Lehmann's bounds on four ¹Σg⁺ levels of He₂H³⁺ (line, R = 0.8 bohr)

Two electrons move in the continuum around fixed nuclei: He(1), H and He(2) lie on a line in that order, with spacing R, where R = 0.8. In atomic units Ĥ = h₁ + h₂ + 1/r₁₂, with h = −∇²/2 − 2/r_He(1) − 1/r_H − 2/r_He(2). Energies omit the nuclear repulsion, 2·2/0.8 + 4/1.6 = 7.5. The point group is D∞h, of whose rotations about the z axis only multiples of 45° are used to sort the states. In the sector ¹Σg⁺ (totally symmetric), the levels are E₀ ≤ E₁ ≤ …, with each multiplet counted once. Enclose the lowest few together.

Energy bounds are rounded outwards (lower ones and ρ down, upper ones up), and certified gaps are rounded up. Heights above E₀ and their percentages come from the printed bounds.

The states of h below −0.65 are counted by the eigenvalues above 1 of its Birman–Schwinger kernel. Expanding that in 1950 Sturmians, with a bound on the rest, shows that eigenvalue number 30 is at most 0.969, so there are only 29: 5×σg + 4×σu + 4×πu + 2×πg + 2×δg + δu + φu. Gaussian orbitals |i⟩ approximate those, and 2×σg + πg + σu + πu more, marked °, allow for correlation. Bounds on their residuals prove h ≥ Σ eᵢ|i⟩⟨i| − 0.65(1 − P), where P projects on all 36. These are the main ones used below, with their radius about the centre of charge, their mean inverse distance from each kind of centre (which shows where they sit) and their e:

orbital | √⟨r²⟩ | ⟨1/r_He(1)⟩ | ⟨1/r_H⟩ | e
1σg | 0.860 | 1.38 | 1.67 | −5.024
1σu | 1.10 | 1.51 | 1.11 | −3.873
2σg | 1.90 | 0.74 | 0.95 | −1.969
3σg | 1.9 | 0.75 | 0.67 | −1.713
4σg | 3.8 | 0.37 | 0.45 | −1.006
5σg | 4.0 | 0.38 | 0.35 | −0.904
6σg° | 2.4 | 0.82 | 1.69 | −0.489

Without repulsion a configuration has its bare energy, the sum of its e. A state with an electron outside P is only known to lie above −5.024 − 0.65 = −5.674, a ceiling on every bound from these orbitals. Bazley's projection restores part of the repulsion: by Cauchy–Schwarz, 1/r₁₂ is at least the operator that is (Q r₁₂ Q)⁻¹ on a set Q of configurations and 0 elsewhere, so that replacement lowers every level.

Alone in Q, a configuration is lifted by 1/⟨r₁₂⟩, which is less than its true ⟨1/r₁₂⟩, while the others stay at their bare energies. The lowest few are:

sector | configuration | bare | ⟨r₁₂⟩ | bare + 1/⟨r₁₂⟩ | ⟨1/r₁₂⟩
¹Σg⁺ | (1σg)² | −5.024 − 5.024 = −10.048 | 1.105 | −9.14 | 1.20
¹Σg⁺ | (1σu)² | −3.873 − 3.873 = −7.746 | 1.384 | −7.02 | 1.07
¹Σg⁺ | 1σg 2σg | −5.024 − 1.969 = −6.993 | 1.858 | −6.45 | 0.817
¹Σg⁺ | 1σg 3σg | −5.024 − 1.713 = −6.737 | 1.940 | −6.22 | 0.693
¹Σg⁺ | 1σg 4σg | −5.024 − 1.006 = −6.030 | 3.664 | −5.76 | 0.393
¹Σg⁺ | 1σg 5σg | −5.024 − 0.904 = −5.928 | 3.813 | −5.67 | 0.356
¹Σg⁺ | 1σg 6σg° | −5.024 − 0.489 = −5.513 | 2.009 | −5.02 | 0.991

That projection supplies a ρ ≤ Eₙ. Take the lowest n Ritz functions ψ of K correlated Gaussians, with upper bounds λ and residuals r = (Ĥ − λ)ψ. If their matrix of (Ĥ − x)(Ĥ − ρ) has k negative eigenvalues, then at least k levels lie between x and ρ, so Eₙ₋ₖ > x. That is Lehmann's bound. Even with half its kinetic energy, h is certified to stay above −7.1. So with T the electrons' kinetic energy and any s > 0, Ĥ + c ≥ (T + s)/2 for c = 14.2 + s/2. Dividing the product by Ĥ + c gives a weighted bound, in which (ρ + c)μ takes the place of ‖r‖² when x is near λ, for a certified μ ≥ 2⟨r|(T + s)⁻¹|r⟩. For comparison, "one by one" estimates the gap from applying that to single functions from the top down, each taking as its ρ the better of the result for the level above and Bazley's bound on it.

¹Σg⁺ has 7·8/2 (σg⊗σg) + 5·6/2 (σu⊗σu) + 5·6/2 (πu⊗πu) + 3·4/2 (πg⊗πg) + 2·3/2 (δg⊗δg) + 1·2/2 (δu⊗δu) + 1·2/2 (φu⊗φu) = 69 configurations. With Q made from the lowest orbitals:

orbitals | size of Q | E₀ ≥ | E₁ ≥ | E₂ ≥ | E₃ ≥ | E₄ ≥
1 | 1 | −9.144 | −7.746 | −6.993 | −6.737 | −6.030
2 | 2 | −9.105 | −6.993 | −6.953 | −6.737 | −6.030
4 | 3 | −9.097 | −6.993 | −6.952 | −6.737 | −6.030
5 | 5 | −9.073 | −6.945 | −6.737 | −6.399 | −6.030
7 | 10 | −9.068 | −6.917 | −6.414 | −6.143 | −6.030
13 | 14 | −9.064 | −6.915 | −6.413 | −6.143 | −6.030
18 | 29 | −9.058 | −6.908 | −6.396 | −6.126 | −5.729
29 | 43 | −9.056 | −6.903 | −6.394 | −6.125 | −5.727
31 | 56 | −9.028 | −6.880 | −6.364 | −6.102 | −5.707
36 | 69 | −9.005 | −6.840 | −6.356 | −6.100 | −5.703

Take n = 4, ρ = −5.703, s = 5 and c = 16.7. In brackets is each Ritz value's gap to its weighted lower bound, with both rounded outwards:

K | λ₀ | λ₁ | λ₂ | λ₃ | seconds
8 | −8.828 (no bound) | −6.629 (no bound) | −6.193 (no bound) | −5.587 (no bound) | 0.6
16 | −8.922 (1.978) | −6.712 (2.501) | −6.293 (1.663) | −5.915 (1.397) | 1.5
32 | −8.953 (0.054) | −6.770 (0.492) | −6.320 (0.673) | −6.023 (0.561) | 3.1
64 | −8.9590 (0.0082) | −6.779 (0.029) | −6.328 (0.053) | −6.040 (0.192) | 7.9
128 | −8.95996 (0.00079) | −6.7802 (0.0038) | −6.3295 (0.0066) | −6.043 (0.018) | 23
256 | −8.960039 (0.000090) | −6.78034 (0.00043) | −6.32970 (0.00064) | −6.0434 (0.0032) | 81

At K = 256, the certified gaps compare with the estimates from the matrix's diagonal alone:

level | ‖r‖²/(ρ − λ) | unweighted gap | μ(ρ + c)/(ρ − λ) | weighted gap | one by one
E₀ | 0.288/3.257039 ≈ 0.088 | 0.092 | 2.64×10⁻⁵·10.997/3.257039 ≈ 8.9×10⁻⁵ | 0.000090 | 0.00012
E₁ | 0.376/1.07734 ≈ 0.35 | 0.44 | 4.18×10⁻⁵·10.997/1.07734 ≈ 0.00043 | 0.00043 | 0.00096
E₂ | 0.195/0.62670 ≈ 0.31 | 0.68 | 3.57×10⁻⁵·10.997/0.62670 ≈ 0.00063 | 0.00064 | 0.0013
E₃ | 0.356/0.3404 ≈ 1.0 | 0.60 | 9.51×10⁻⁵·10.997/0.3404 ≈ 0.0031 | 0.0032 | 0.0031

level | leading configurations (uncertified) | best enclosure | height above E₀
E₀ | (1σg)² 96% | [−8.960129, −8.960039] | —
E₁ | (1σu)² 88%, 1σg 3σg 5% | [−6.78077, −6.78034] | [2.179269, 2.179789] (±0.012%)
E₂ | 1σg 2σg 72%, 1σg 3σg 19% | [−6.33034, −6.32970] | [2.629699, 2.630429] (±0.014%)
E₃ | 1σg 3σg 64%, 1σg 2σg 13% | [−6.0466, −6.0434] | [2.913439, 2.916729] (±0.056%)